Casimir bounds for spins 5/2 on a centred cube with capped faces and no cube edges

All 15 sites have spin s = 5/2. H = Σ J Sᵢ·Sⱼ over 32 bonds:
J = 1 on 1–9, 1–11, 1–13, 1–15, 2–10, 2–11, 2–13, 2–15, 3–9, 3–12, 3–13, 3–15, 4–10, 4–12, 4–13, 4–15, 5–9, 5–11, 5–14, 5–15, 6–10, 6–11, 6–14, 6–15, 7–9, 7–12, 7–14, 7–15, 8–10, 8–12, 8–14, 8–15
Bound E₀, the lowest of its 4.7×10¹¹ energies, by splitting H into solvable pieces.

Bounds, including those in the coupled state's steps, are rounded outwards (lower ones down, upper ones up). Gaps, the slack and its shares come from the printed numbers.

If H is a sum of pieces, E₀ is at least the sum of their lowest eigenvalues. S(A) sums the spins on the sites A, so S(A)² = Σ s(s+1) + 2Σ Sᵢ·Sⱼ. Two such spins of sizes a and b, coupled to c (written a ⊗ b → c), have S(A)·S(B) = [c(c+1) − a(a+1) − b(b+1)]/2. Images are under the 48 symmetries generated by (3 5)(4 6)(11 13)(12 14), (2 3)(6 7)(9 11)(10 12) and (1 2)(3 4)(5 6)(7 8)(9 10).

Minimizing each bond, E₀ ≥ −32×(5/2)×(5/2 + 1) = −280. That would need S₁₅·S(1…8) = −8×8.75 = −70, below its minimum −52.5.

A star is a site with some of its neighbours. A linear program shares the couplings among stars:
  S₁₅·S(1…8) ≥ −(5/2)×(20 + 1) = −52.5
  S₉·S(1,3,5,7) ≥ −(5/2)×(10 + 1) = −27.5 [6 images]
So E₀ ≥ −52.5 − 6×27.5 = −217.5. Bicliques such as S(9,15)·S(1,3,5,7) gain nothing.

Any state's mean energy bounds E₀ from above. A collinear state with 9…15 down satisfies every bond and gives −32×6.25 = −200. In a coupled state Sᵢ acts as gᵢS(A) (projection theorem), with g = 1 at first. Joining A to B adds the energy K times the product S(A)·S(B), where K = Σ J gᵢgⱼ over the bonds between them:
  Align S(1,5,7) to 15/2: g = 1/3.
  Align S(2,4,6,8) to 10: g = 1/4.
  Align S(9,12,13,15) to 10: g = 1/4.
  Align S(11,14) to 5: g = 1/2.
  S(2,4,6,8) with S₁₀, 10 ⊗ 5/2 → 15/2: product (63.75 − 110 − 8.75)/2 = −27.5, K = 4×1×(1/4) = 1, energy −27.5; g scales by (110 − 27.5)/63.75 = 22/17 and −5/17.
  S(1,5,7) with S(2,4,6,8,10), 15/2 ⊗ 15/2 → 15: product (240 − 63.75 − 63.75)/2 = 56.25, K = 0, energy 0; g scales by 1/2 and 1/2.
  S(1,2,4…8,10) with S(11,14), 15 ⊗ 5 → 10: product (110 − 240 − 30)/2 = −80, K = 4×1×(1/6)×(1/2) + 4×1×(11/68)×(1/2) = 67/102, energy −2680/51; g scales by (240 − 80)/110 = 16/11 and −5/11.
  S(1,2,4…8,10,11,14) with S₃, 10 ⊗ 5/2 → 25/2: product (168.75 − 110 − 8.75)/2 = 25, K = 0, energy 0; g scales by (110 + 25)/168.75 = 4/5 and 1/5.
  S(1…8,10,11,14) with S(9,12,13,15), 25/2 ⊗ 10 → 5/2: product (8.75 − 168.75 − 110)/2 = −135, K = 8×1×(32/165)×(1/4) + 8×1×(16/85)×(1/4) + 4×1×(1/5)×(1/4) = 541/561, energy < −130.187.
So E₀ ≤ −27.5 − 2680/51 − 130.187 < −210.23, with S = 5/2.

method | certified E₀ | relative gap to −214.11
32 bonds | ≥ −280.00 | 31%
+ 401 stars | ≥ −217.50 | 1.6%
+ 90 bicliques | ≥ −217.50 | 1.6%
+ mixtures of S(A)², S(B)², S(A)·S(B) on pairs, ≤ 6 connected sites, stars or bicliques (0.1 s) | ≥ −217.50 | 1.6%
SDP, ⟨O†O⟩ ≥ 0 for O linear in the spins (9 moments, <0.1 s) | ≥ −280.01 | 31%
SDP, O quadratic (201 moments, 0.2 s) | ≥ −214.27 | 0.075%
collinear | ≤ −200.00 | 6.6%
coupled | ≤ −210.23 | 1.8%
matrix-product state (80 multiplets kept, S = 5/2, 8 s) | ≤ −214.11 | 0

Uncertified ⟨Sᵢ·Sⱼ⟩, averaged over images, in the matrix-product state (coupled state in brackets): −6.76 (−6.60) on 1–9, −6.49 (−6.47) on 1–15. The last split's slack, −214.11 + 217.5 = 3.39, divides among its pieces by how far their means in that state (from unrounded correlations) exceed their minima:
piece | mean | minimum | share with images
S₉·S(1,3,5,7) | −27.032 | −27.5 | 83%
S₁₅·S(1…8) | −51.93 | −52.5 | 17%